Closed-form bounds for a benzenoid C₃₄H₂₀ hydrocarbon of eight rings in the Hubbard model

The molecule is C₃₄H₂₀, with the SMILES c1ccc2c(c1)ccc1c2ccc2ccc3c4ccccc4c4c5ccccc5ccc4c3c21. Its 34 carbons, numbered in that order, have one π orbital each, and the 41 bonds are 1–2–3–4–5–6, 7–8–…–34, 1–6, 4–10, 5–7, 9–34, 13–34, 16–33, 17–22, 23–32 and 24–29. The Hamiltonian is H = −t Σ hᵢⱼ + U Σ nᵢ↑nᵢ↓, where hᵢⱼ = Σσ (c†ᵢσ cⱼσ + h.c.) hops along a bond. Here t = 1 and U = 2, so energies are in units of t.

We bracket E₀, the lowest energy of this finite lattice model with 34 π electrons, from the bond graph and its spectrum. Working figures are rounded, while bounds come from interval arithmetic.

Bounds are rounded outwards (lower ones down, upper ones up), and working figures to the nearest. Gaps and percentages come from the printed bounds.

The graph is bipartite, with the 17 atoms 1, 3, 5, 8, 10, 12, 14, 16, 18, 20, 22, 24, 26, 28, 30, 32 and 34 on one sublattice and 17 on the other, so by Lieb's theorem the ground state has spin 0. Its adjacency matrix A has no zero eigenvalues, and the eigenvalues are ±x, where y = x² solves y¹⁷ − 41y¹⁶ + 758y¹⁵ − … − 3364 = 0. So x = 2.6277, 2.4421, 2.2197, 2.0870, 1.7809, 1.6946, 1.5422, 1.4142, 1.3717, 1.2921, 1.0899, 1 (twice), 0.7711, 0.7470, 0.5440 and 0.4897. Dropping the repulsion gives E₀ ≥ −2Σx ≥ −48.228.

At half filling the repulsion equals Σ(nᵢ − 1)². Shared equally among each atom's bonds, it leaves 41 dimers, whose lowest states are singlets at w/2 − √(w²/4 + 4), with w the mean of 2/degree over the two ends.

degrees | bonds | w | energy ≥
2 and 2 | 13 | 1 | −1.5616
2 and 3 | 14 | 5/6 | −1.6263
3 and 3 | 14 | 2/3 | −1.6943

These add up to −66.7892, worse than dropping the repulsion. Give each atom all of its repulsion and half of each hop. Its d neighbours act as one orbital with hopping √d/2, so that star's lowest energy is 0.5 − √(0.25 + d). With 20 of degree 2 and 14 of degree 3, E₀ ≥ −20×1.0000 − 14×1.3028 = −38.2392.

Langer and Mattis's bound splits H − 17 by spin, into two copies of Tσ + 0.5Σsᵢ(nᵢσ − ½), where Tσ is one spin's hopping and sᵢ = 2nᵢ,−σ − 1 = ±1 is conserved. With s the diagonal matrix of those signs, each is at least −½tr√(A² + 0.25 − 0.5(As + sA)). Changing sign on one sublattice reverses only the last term, so by concavity it can be dropped:
E₀ ≥ 17 − tr√(A² + 0.25) ≈ 17 − 2(2.6748 + 2.4928 + 2.2753 + 2.1461 + 1.8498 + 1.7668 + 1.6212 + 1.5000 + 1.4600 + 1.3855 + 1.1991 + 2×1.1180 + 0.9190 + 0.8989 + 0.7389 + 0.6999) = −34.7282, and the certified bound is E₀ ≥ −34.729.

From above, the free determinant has double occupancy 1/4 on each atom, so E₀ ≤ 17 − 2Σx ≤ −31.227.

The free determinant Φ can also be mixed with Σ(nᵢ↑ − ½)(nᵢ↓ − ½)Φ. Φ's bond orders pᵢⱼ = (sign A)ᵢⱼ run from 0.448 on 16–17 to 0.757 on 7–8. Before rounding, they have Σp⁴ = 5.7200 over all pairs and Σp³ = 8.9029 over bonds. By Wick's theorem the new state has norm² v = (34 + 2×5.7200)/16 = 2.8400, and lies (48.2278 + 2×8.9029)/(4v) = 5.8128 above Φ. This two-state mixture has about −31.2278 + 2.9064 − √(2.9064² + 4v), and gives E₀ ≤ −32.771.

With the two-state mixture, −34.729 ≤ E₀ ≤ −32.771, a gap of 6.0% of that state's binding energy from separate atoms. The ground state is also a trial state at any other U′, with energy E₀ + (U′ − 2)D, where D = Σ⟨nᵢ↑nᵢ↓⟩. Langer and Mattis's bound is −44.214 at U′ = 0.5 and −26.363 at U′ = 4, so (−26.363 + 32.771)/2 ≤ D ≤ (−32.771 + 44.214)/1.5. The mean double occupancy D/34 therefore lies between 0.094 and 0.225.